Relaxation rate of a birth–death process with saturable gain

A count n = 0, 1, 2, … rises by one at rate b(n) = 16(n + 1)/(n + 6) (saturable gain) and falls by one at rate d(n) = 0.25n + 0.02n(n − 1)(n − 2) (decay + three-body loss). Bound the generator's gap Δ, with no cut-off on n.

Bounds are rounded outwards (lower ones down, upper ones up), and the constant B in Hardy's inequality is rounded up. Percentages come from the printed bounds.

For any observable f, the differences f(n+1) − f(n) decay under a tridiagonal matrix whose row n is −d(n), a(n) = b(n) + d(n+1), −b(n+1). Constants drop out, so its lowest level is Δ. A positive trial vector with successive ratios v(n) gives Chen's Barta-type bound Δ ≥ inf κ(n), κ = a(n) − d(n)/v(n−1) − b(n+1)v(n).
With v = 1, κ = (6n⁴ + 72n³ + 199n² + 73n − 6950)/[100(n + 6)(n + 7)], and runs −139/84, −33/28, −0.741, −0.279, 0.243, 0.844, …. Its least value is at n = 0, and gives no bound.

From π(n+1)/π(n) = b(n)/d(n+1), the equilibrium π runs 5.2×10⁻⁶, 0.000056, 0.00051, 0.0035, 0.017, 0.055, 0.124, 0.194, 0.220, 0.183, 0.116, 0.056, 0.022, 0.0067, …, with median 8. Hardy's inequality gives Δ ≥ 1/(4B), where B is the largest product of a tail's probability and the resistance Σ1/(πb) between it and the median. From the unrounded π, the largest on each side are 5.25×10⁻⁶ × 75715 for n ≤ 0 and 0.202 × 0.955 for n ≥ 10. So Δ ≥ 1/(4 × 0.398) ≥ 0.628.

To force κ ≥ x, take p(n) = b(n+1)v(n) from the pivots p(n) = a(n) − x − b(n)d(n)/p(n−1). Long values of b, d and a are shown to five digits, but used unrounded:
n | b | d | a | p at x = 2.25, rounded down | at 2.26, up
0 | 8/3 | 0 | 35/12 | 0.6666 | 0.6567
1 | 32/7 | 0.25 | 71/14 | 1.106 | 1.072
2 | 6 | 0.5 | 6.87 | 1.907 | 1.812
3 | 64/9 | 0.87 | 1933/225 | 3.096 | 2.917
4 | 8 | 1.48 | 10.45 | 4.375 | 4.132
5 | 96/11 | 2.45 | 1389/110 | 5.49 | 5.193
6 | 28/3 | 3.9 | 917/60 | 6.403 | 6.014
7 | 128/13 | 5.95 | 6034/325 | 7.166 | 6.565
8 | 72/7 | 8.72 | 22.616 | 7.849 | 6.694
9 | 32/3 | 12.33 | 827/30 | 8.56 | 5.66
10 | 11 | 16.9 | 33.55 | 9.582 | −1.554
11 | 192/17 | 22.55 | 3459/85 | 11.86 | –
12 | 104/9 | 29.4 | 49.126 | – | –
As p(11) ≥ b(12), continue with v = 1. Then κ(12 + j) − 2.25 ≥ (3j⁴ + 180j³ + 3875j² + 34550j + 97232)/[50(j + 18)(j + 19)] ≥ 0, so Δ ≥ 2.25. The pivot −1.554 shows that a finite block has a level at or below 2.26, so Δ ≤ 2.26.

The same two tests, with x optimized:
pivots kept | tail v | Δ ≥ | Δ ≤ | width over the best upper bound | seconds
2 | 1 | none | 2.48 | – | 0.1
5 | 1 | 0.131 | 2.302 | 96% | 0.1
7 | 1 | 1.17 | 2.286 | 50% | 0.1
9 | 1 | 2.06 | 2.273 | 9.5% | 0.1
11 | 1 | 2.2455 | 2.2592 | 0.61% | 0.1
14 | 1 | 2.25205 | 2.25230 | 0.011% | 0.1
16 | 1 | 2.25211 | 2.25212 | <0.001% | 0.1

So 2.25211 ≤ Δ ≤ 2.25212, a width of under 0.001% of the upper bound. Hardy reaches 28% of that bound. The test function n has ⟨b⟩/Var n ≈ 10.2/3.32, about 1.36 times that bound (uncertified).